Temple and Lehmann bounds for a sum of two powers in the p wave

In the continuum in three dimensions, H = −∇² + V(r) (ħ = 1, mass ½), with V(r) = r⁴ + √r. Bound the lowest level E with ℓ = 1, using N-term polynomials in r times r² e^(−2.5r) or in r² times r² e^(−r²) as reduced radial functions. Errors are relative to the kinetic energy.

Bounds are rounded outwards (lower ones down, upper ones up), and Temple's parameter ρ is rounded down. Errors and the gap come from the printed numbers.

Temple's bound, E ≥ ⟨H⟩ − σ²/(ρ − ⟨H⟩) with σ² = ⟨H²⟩ − ⟨H⟩², follows from (H − E)(H − ρ) ≥ 0. It needs a ρ above ⟨H⟩ and no higher than the rest of this sector's spectrum. Interval arithmetic shows V ≥ −3.649 + 4.41r². That harmonic potential, a constant plus b²r² with b = 2.1, adds b(4n + 5) to that constant for n nodes. It therefore has its second level at −3.649 + 2.1·9 ≈ 15.251, so take ρ = 15.2. For reference, node counting gives 8.14479401 < E < 8.14479403, with a kinetic energy near 4.83. The tables give the N-term Ritz upper bound, that state's variance and Temple bound, and Lehmann's lower bound. Brackets give errors from the middle of the node count's interval.

For u = r² e^(−2.5r), Hu/u = 10/r − 6.25 + √r + r⁴. ⟨1/r⟩ = 5/4 = 1.25, ⟨√r⟩ = 63√5 √π/256 ≈ 0.975350 and ⟨r⁴⟩ = 2.688, so ⟨H⟩ ≈ 9.91335. The square is 100/r² − 125/r + 20/√r + 39.0625 − 12.5√r + r + 20r³ − 12.5r⁴ + 2r^(9/2) + r⁸, so ⟨H²⟩ ≈ 208.33333 − 156.25000 + 21.67445 + 39.06250 − 12.19188 + 1.00000 + 33.60000 − 33.60000 + 7.11323 + 51.09350 ≈ 159.8351 and σ² ≈ 61.561. Temple subtracts 61.561/5.2866 ≈ 11.645.
With u normalized and ru added, the matrices of 1, H and H² are S ≈ [[1, 1], [1, 1.2]], H ≈ [[9.91335, 9.66129], [9.66129, 14.5716]] and G ≈ [[159.835, 172.425], [172.425, 429.368]]. From the unrounded entries, Ritz's equation is λ² − 35.7250λ + 255.562 ≈ 0. Lehmann's bound, the best Temple bound in the span, is the root below ρ of det(G − ρH − λ(H − ρS)), here λ² − 75.2667λ − 110.653 ≈ 0.
N | Ritz | its σ² | its Temple bound | Lehmann
1 | 9.92 (37%) | 61.56 | −1.74 (205%) | −1.74 (205%)
2 | 9.90 (36%) | 65.3 | −2.5 (220%) | −1.45 (199%)
3 | 8.59 (9.2%) | 49.12 | 1.15 (145%) | 5.38 (57%)
4 | 8.40 (5.3%) | 15.71 | 6.08 (43%) | 7.22 (19%)
6 | 8.206 (1.3%) | 25.3 | 4.58 (74%) | 7.62 (11%)
8 | 8.177 (0.67%) | 12.65 | 6.37 (37%) | 7.96 (3.8%)
At N = 8 (90 ms), the Ritz state's innermost 1% of probability carries 10% of σ², and its outermost 1% carries 87%.

For u = r² e^(−r²), Hu/u = 10 + √r − 4r² + r⁴. ⟨√r⟩ ≈ 1.01739, ⟨r²⟩ = 5/4 = 1.25 and ⟨r⁴⟩ = 35/16 = 2.1875, so ⟨H⟩ ≈ 8.20489. The square is 100 + 20√r + r − 80r² − 8r^(5/2) + 36r⁴ + 2r^(9/2) − 8r⁶ + r⁸, so ⟨H²⟩ ≈ 100.000000 + 20.347891 + 1.063846 − 100.000000 − 11.191340 + 78.750000 + 5.245941 − 39.375000 + 13.535156 ≈ 68.376 and σ² ≈ 1.056. Temple subtracts 1.056/6.995 ≈ 0.1510.
Adding r²u gives S ≈ [[1, 1.25], [1.25, 2.1875]], H ≈ [[8.20489, 10.0708], [10.0708, 23.3456]] and G ≈ [[68.3765, 82.4624], [82.4624, 299.06]]. From the unrounded entries, Ritz's equation is λ² − 25.78696λ + 144.2041 ≈ 0. Lehmann's is λ² − 29.9346λ + 176.387 ≈ 0.
N | Ritz | its σ² | its Temple bound | Lehmann
1 | 8.205 (1.2%) | 1.06 | 8.053 (1.9%) | 8.053 (1.9%)
2 | 8.1991 (1.1%) | 1.12 | 8.03 (2.4%) | 8.065 (1.7%)
3 | 8.1468 (0.042%) | 0.0983 | 8.132 (0.26%) | 8.1350 (0.20%)
4 | 8.14538 (0.012%) | 0.0234 | 8.1420 (0.058%) | 8.1424 (0.050%)
6 | 8.1447996 (0.00012%) | 0.000703 | 8.144699 (0.0020%) | 8.144717 (0.0016%)
8 | 8.14479437 (7.2×10⁻⁶%) | 0.0000463 | 8.1447878 (0.00013%) | 8.1447888 (0.00011%)
At N = 8 (80 ms), the Ritz state's innermost 1% of probability carries 14% of σ², and its outermost 1% carries 67%. The node count's ρ = 17.12 would take Lehmann's bound to 8.1447901 (0.000081%).

With ρ = 15.2, the tables give at best 8.1447888 ≤ E ≤ 8.14479437, a gap of 0.00012%.